Cutting a C₁₂H₁₂ hydrocarbon with one hexagon into fragments: lower bounds in the extended Hubbard model

The molecule is C₁₂H₁₂, with the SMILES C=CC=C1C=CC(=CC=C)C=C1. Its 12 carbons, numbered in that order, have one π orbital each, and the 12 bonds are 1–2–…–10, 11–12, 4–12 and 7–11. The Hamiltonian is H = −t Σ hᵢⱼ + U Σ nᵢ↑nᵢ↓ + V Σ (nᵢ − 1)(nⱼ − 1), where hᵢⱼ = Σσ (c†ᵢσ cⱼσ + h.c.) hops along a bond. Here t = 1, U = 8 and V = 1.5 on the bonds, so energies are in units of t.

We bound E₀, the lowest energy of this finite lattice model with 12 π electrons, using interacting pieces of at most six atoms.

Bounds are rounded outwards (lower ones down, upper ones up). Gaps and percentages come from the printed numbers.

From above, the best determinant found, which breaks spin symmetry with |n↑ − n↓| up to 0.95, gives −3.573 and a Lanczos vector of spin 0 over 853,776 determinants gives E₀ ≤ −4.661, with a hopping energy of −8.59. For a lower bound, put xᵢ = nᵢ − 1 and qᵢ = xᵢ²/2. Since Σxᵢ = 0, the on-site terms equal 8Σqᵢ. If H is cut into pieces, E₀ is at least the sum of their lowest eigenvalues, each taken over all electron numbers N and spins S (Anderson's bound).

Start with the stars (an atom and its neighbours). A piece that lies inside a larger one is dropped. Each term is shared equally among those of the 10 pieces that contain it. Like pieces share a row.

piece | how many | N, S | energy ≥
−h₁₂ − (1/2)h₂₃ + 8q₁ + 4q₂ + (8/3)q₃ + (3/2)x₁x₂ + (3/4)x₂x₃ | 2 | 3, 1/2 | −0.8670
−(1/2)(h₂₃ + h₃₄) + 4q₂ + (8/3)q₃ + 2q₄ + (3/4)(x₂x₃ + x₃x₄) | 2 | 3, 1/2 | −0.6173
−(1/2)(h₃₄ + h₄₅ + h₄,₁₂) + (8/3)(q₃ + q₅ + q₁₂) + 2q₄ + (3/4)(x₃x₄ + x₄x₅ + x₄x₁₂) | 2 | 4, 1 | −0.9055
−(1/2)(h₄₅ + h₅₆) + 2q₄ + (8/3)(q₅ + q₆) + (3/4)(x₄x₅ + x₅x₆) | 4 | 3, 1/2 | −0.6705

So E₀ ≥ −2×0.8670 − 2×0.6173 − 2×0.9055 − 4×0.6705 = −7.4616. The pieces' ground states disagree: ⟨h₃₄⟩ is 0.94 in {3, 4, 5, 12} but 1.34 in {2, 3, 4} (the symmetry-averaged trial state has 0.74), and ⟨q₃⟩ is 0.021 in {1, 2, 3} but 0.104 in {2, 3, 4} (the trial state has 0.047). Moving a little of a term to the piece where it contributes the higher energy raises the sum.

The next table tunes the shares, then adds a free-electron piece that spans the whole graph (its minimum is −Σ|one-electron levels|), and then lets overlapping pieces trade terms Sᵢ·Sⱼ, xᵢxⱼ and longer hops that cancel in the sum. A linking piece is a bond that those rings miss, with its neighbours if that makes at most six.

pieces | how many | atoms in each | equal | tuned | free piece | trades | gap/hopping energy | seconds
bonds | 12 | 2 | −13.656 | −13.302 | −11.169 | −11.169 | 76% | 0.9
stars | 10 | 3–4 | −7.462 | −5.622 | −5.622 | −5.531 | 10% | 1.7
connected triples | 14 | 3 | −8.027 | −6.356 | −6.356 | −6.283 | 19% | 1.8
hexagons with linking pieces | 5 | 4–6 | −6.899 | −5.178 | −5.178 | −5.069 | 4.7% | 6.1
connected sets of four | 18 | 4 | −7.808 | −5.364 | −5.364 | −5.202 | 6.3% | 5.2
bonds with all their neighbours | 10 | 4–5 | −7.103 | −5.206 | −5.206 | −5.086 | 4.9% | 5.7

For the hexagons with linking pieces, the three steps remove 77%, 0% and 5% of the equal shares' gap.

Here is a whole certificate on the hexagons with linking pieces, with the shares from the column “trades” rounded. One piece is left with no terms. Copies are images under the symmetries of H. A piece's slack is its mean in the symmetry-averaged trial state less its bound.

piece | copies | N, S | energy ≥ | slack
−h₁₂ − 0.92h₂₃ − 0.62h₃₄ + 8q₁ + 7.85q₂ + 5.19q₃ + 0.13q₄ + 1.5x₁x₂ + 0.6x₂x₃ − 1.31x₂x₄ − 1.23x₃x₄ − 0.03S₂·S₃ + 0.06S₂·S₄ − 0.38S₃·S₄ | 2 | 4, 1 | −0.908 | 0.020
−0.08h₂₃ − 0.38h₃₄ − 0.47(h₄₅ + h₄,₁₂) + 0.15q₂ + 2.81q₃ + 6.87q₄ + 0.25(q₅ + q₁₂) + 0.9x₂x₃ + 1.31x₂x₄ + 2.73x₃x₄ + 0.58(x₄x₅ + x₄x₁₂) − 0.27x₅x₁₂ + 0.03S₂·S₃ − 0.06S₂·S₄ + 0.38S₃·S₄ + 0.14(S₄·S₅ + S₄·S₁₂) + 0.19S₅·S₁₂ | 2 | 5, 1/2 | −0.805 | 0.099
−0.53(h₄₅ + h₄,₁₂ + h₆₇ + h₇,₁₁) − (h₅₆ + h₁₁,₁₂) + q₄ + q₇ + 7.75(q₅ + q₆ + q₁₁ + q₁₂) + 0.92(x₄x₅ + x₄x₁₂ + x₆x₇ + x₇x₁₁) + 1.5(x₅x₆ + x₁₁x₁₂) + 0.27(x₅x₁₂ + x₆x₁₁) − 0.14(S₄·S₅ + S₄·S₁₂ + S₆·S₇ + S₇·S₁₁) − 0.19(S₅·S₁₂ + S₆·S₁₁) | 1 | 6, 0 | −1.650 | 0.176

So E₀ ≥ −2×0.908 − 2×0.805 − 1.650 = −5.076. The slacks of all copies add up to 0.414, which is this certificate's gap up to rounding, and 48% of that lies in the piece on {2, 3, 4, 5, 12} and its image. The best entry in the table of all the cuts gives −5.069 ≤ E₀ ≤ −4.661.